Casimir inequalities for a spin-(1, ½, 1) Heisenberg strip with three sites, two triangles and one square per cell

Each cell n ∈ ℤ has spins aₙ, bₙ and cₙ of lengths 1, ½ and 1 (ħ = 1), and

H = Σₙ [aₙ·bₙ + aₙ·cₙ + cₙ·aₙ₊₂ + aₙ·bₙ₊₁ + bₙ·aₙ₊₁ + bₙ·bₙ₊₁].

Bound the ground-state energy per cell, e, in exact rationals by adding angular momenta.

Bounds are rounded outwards (lower ones down, upper ones up), but a fraction's decimal after ≈ is rounded to the nearest. The gap and percentages come from the printed bounds, and the one after “at most” is rounded up.

Averaged over n, let x = ⟨aₙ·bₙ⟩, y = ⟨aₙ·cₙ + cₙ·aₙ₊₂⟩/2, z = ⟨aₙ·bₙ₊₁ + bₙ·aₙ₊₁⟩/2 and u = ⟨bₙ·bₙ₊₁⟩, so that e = x + 2y + 2z + u. A block here is two groups of spins, with one coupling inside each and one between them. The pairs in a group of total length A add up to [A(A + 1) − Σs(s + 1)]/2, and groups of lengths A ≥ B have a scalar product in [−B(A + 1), AB]. A block's lowest level, averaged over its images under the lattice's symmetries, is a linear inequality on the means, and a linear program combines these.

Single bonds give x ≥ −1, y ≥ −2, z ≥ −1 and u ≥ −3/4, so e ≥ −1 − 4 − 2 − 3/4 = −31/4 = −7.75.

Blocks of three spins:
- b₁·(a₁ + a₂) ≥ −½×(2 + 1), so x + z ≥ −3/2 (the last optimum had −2).
- With b₁ + b₂ of length 0 or 1, a₂·(b₁ + b₂) + 2 b₁·b₂ is at least 0 − 3/2 = −3/2 or −2 + 1/2 = −3/2, so x + z + 2u ≥ −3/2 (was −7/2).
- c₁·(a₁ + a₃) ≥ −1×(2 + 1), so y ≥ −3/2 (was −2).
- b₂·(a₁ + a₃) ≥ −½×(2 + 1), so z ≥ −3/4 (was −1).
Then e = (1/2)(x + z) + (1/2)(x + z + 2u) + 2y + z ≥ −3/4 − 3/4 − 3 − 3/4 = −21/4 = −5.25. An optimal point is x = −3/4, y = −3/2, z = −3/4, u = 0.

Blocks of four spins:
- a₃·(c₁ + b₃ + c₃) ≥ −1×(5/2 + 1), so x + 2y ≥ −7/2 (was −15/4).
- b₂·(a₁ + a₂ + a₃) ≥ −½×(3 + 1), so x + 2z ≥ −2 (was −9/4).
- With b₁ + b₂ of length 0 or 1, (a₁ + a₂)·(b₁ + b₂) + 3 b₁·b₂ is at least 0 − 9/4 = −9/4 or −3 + 3/4 = −9/4, so 2x + 2z + 3u ≥ −9/4 (was −3).
- a₃·(c₁ + b₂ + c₃) ≥ −1×(5/2 + 1), so 2y + z ≥ −7/2 (was −15/4).
Then e = (1/9)(x + 2y) + (2/9)(x + 2z) + (1/3)(2x + 2z + 3u) + (8/9)(2y + z) ≥ −7/18 − 4/9 − 3/4 − 28/9 = −169/36 ≈ −4.6944. An optimal point is x = −2/3, y = −17/12, z = −2/3, u = 5/36.

Blocks of five spins:
- a₃·(c₁ + b₂ + c₃ + b₄) ≥ −1×(3 + 1), so y + z ≥ −2 (was −25/12).
Then e = (1/3)(x + 2y) + (1/3)(2x + 2z + 3u) + (4/3)(y + z) ≥ −7/6 − 3/4 − 8/3 = −55/12 ≈ −4.5833. An optimal point is x = −1/2, y = −3/2, z = −1/2, u = −1/12. Such blocks of six gain nothing in x, y, z and u alone.

Bring in the uncoupled p = ⟨bₙ·cₙ + cₙ·bₙ₊₂⟩/2, q = ⟨cₙ·bₙ₊₁⟩, r = ⟨bₙ·cₙ₊₁ + cₙ·bₙ₊₃⟩/2 and t = ⟨cₙ·cₙ₊₂⟩, which must cancel in the end:
- a₃·(c₁ + b₂ + b₃ + c₃ + b₄) ≥ −1×(7/2 + 1), so x + 2y + 2z ≥ −9/2.
- With c₁ + b₂ + b₃ + c₃ of length 0, 1, 2 or 3, 3 a₃·(c₁ + b₂ + b₃ + c₃) + c₁·b₂ + c₁·b₃ + c₁·c₃ + b₂·b₃ + b₂·c₃ + b₃·c₃ is at least 0 − 11/4 = −11/4, −6 − 7/4 = −31/4, −9 + 1/4 = −35/4 or −12 + 13/4 = −35/4, so 3x + 6y + 3z + u + 2p + q + r + t ≥ −35/4.
- With b₁ + b₂ of length 0 or 1, −c₁·(b₁ + b₂) + b₁·b₂ is at least 0 − 3/4 = −3/4 or −1 + 1/4 = −3/4, so u − p − q ≥ −3/4.
- With b₁ + b₂ of length 0 or 1, −c₂·(b₁ + b₂) + b₁·b₂ is at least 0 − 3/4 = −3/4 or −1 + 1/4 = −3/4, so u − p − r ≥ −3/4.
- c₁·c₃ ≤ 1×1, so t ≤ 1.
Then e = (1/5)(x + 2y + 2z) + (2/15)(3x + 6y + 3z + u + 2p + q + r + t) + (1/5)(2x + 2z + 3u) + (4/5)(y + z) + (2/15)(u − p − q) + (2/15)(u − p − r) − (2/15)t ≥ −9/10 − 7/6 − 9/20 − 8/5 − 1/10 − 1/10 − 2/15 = −89/20 = −4.45. An optimal point is x = −1/2, y = −13/10, z = −7/10, u = 1/20, p = 1/2, q = 3/10, r = 3/10, t = 1.

All two-group blocks of up to six among nine consecutive spins (ordered a₁, b₁, c₁, a₂, …), with 18 unknowns, give e ≥ −17/4 = −4.25 from 6 inequalities, a separate certificate that is not printed. The uncoupled p, q, r and t were picked with hindsight, by trying subsets of the means in this program's certificate.

From above, take products of blocks in which two groups at full length are coupled to their least total spin. The projection theorem gives the moments, and a bond between blocks has their product. Periods of 1, 2 and 3 cells were searched.
- Single spins, repeated every cell: point a₁ up and b₁, c₁ down. Then x = −1/2, y = −1, z = −1/2 and u = 1/4, so e ≤ −13/4 = −3.25.
- Pairs: nothing lower was found.
- Up to four spins, repeated every three cells: couple a₁ + a₂ (spin 2) with b₁ to total spin 3/2, pointing up, so that, for example, ⟨a₁·b₁⟩ = −3/4, ⟨aᶻ₁⟩ = 9/10 and ⟨bᶻ₁⟩ = −3/10; couple c₁ + b₃ + c₃ (spin 5/2) with a₃ to total spin 3/2, pointing down, so that, for example, ⟨a₃·b₃⟩ = −7/10, ⟨c₁·a₃⟩ = −7/5, ⟨bᶻ₃⟩ = −21/50, ⟨cᶻ₁⟩ = −21/25 and ⟨aᶻ₃⟩ = 3/5; point b₂, c₂ down. Then x = (−3/4 − 9/20 − 7/10)/3 = −19/30, y = (−2×189/250 − 2×9/10 − 2×7/5)/6 = −382/375, z = (−3/4 − 3/10 − 2×189/500 − 9/20 − 9/50)/6 = −203/500 and u = (3/20 + 21/100 + 63/500)/3 = 81/500, so e ≤ −4981/1500 ≈ −3.3207.

Numerically, weighted clusters of 9 spins certify e ≥ −4.245 (0.5 s for the best cluster tried), and a matrix-product state of bond dimension 32 certifies e ≤ −4.072 (2 s). The gap between the rational bounds −17/4 (from all two-group blocks) and −4981/1500 is 0.929, about 23% of |e| ≈ 4.072. By the numerical bounds, the rational lower bound's own error is at most 20% of that gap.

The matrix-product state has x = −0.551, y = −1.264, z = −0.608, u = 0.223, p = 0.424, q = 0.486, r = 0.433 and t = 0.891 (uncertified). Its excess over −89/20, which includes its own error, is the sum of each inequality's slack times its multiplier:

inequality | slack | multiplier | product
x + 2y + 2z ≥ −9/2 | 0.205 | 1/5 | 0.041
3x + 6y + 3z + u + 2p + q + r + t ≥ −35/4 | 0.570 | 2/15 | 0.076
2x + 2z + 3u ≥ −9/4 | 0.601 | 1/5 | 0.120
y + z ≥ −2 | 0.128 | 4/5 | 0.102
u − p − q ≥ −3/4 | 0.063 | 2/15 | 0.008
u − p − r ≥ −3/4 | 0.116 | 2/15 | 0.015
t ≤ 1 | 0.109 | 2/15 | 0.015

These products, from the rounded means, add up to 0.377.

With coupling J on the u bonds, e = x + 2y + 2z + Ju. Keep to coupled pairs. Other blocks then matter too:
- b₂·(b₁ + b₃) ≥ −½×(1 + 1), so u ≥ −1/2.

J | optimal x, y, z, u | e ≥
0 to 3/2 | −1/2, −3/2, −1/2, −1/12 | −9/2 − (1/12)J
3/2 to 4 | 1/8, −3/2, −1/2, −1/2 | −31/8 − (1/2)J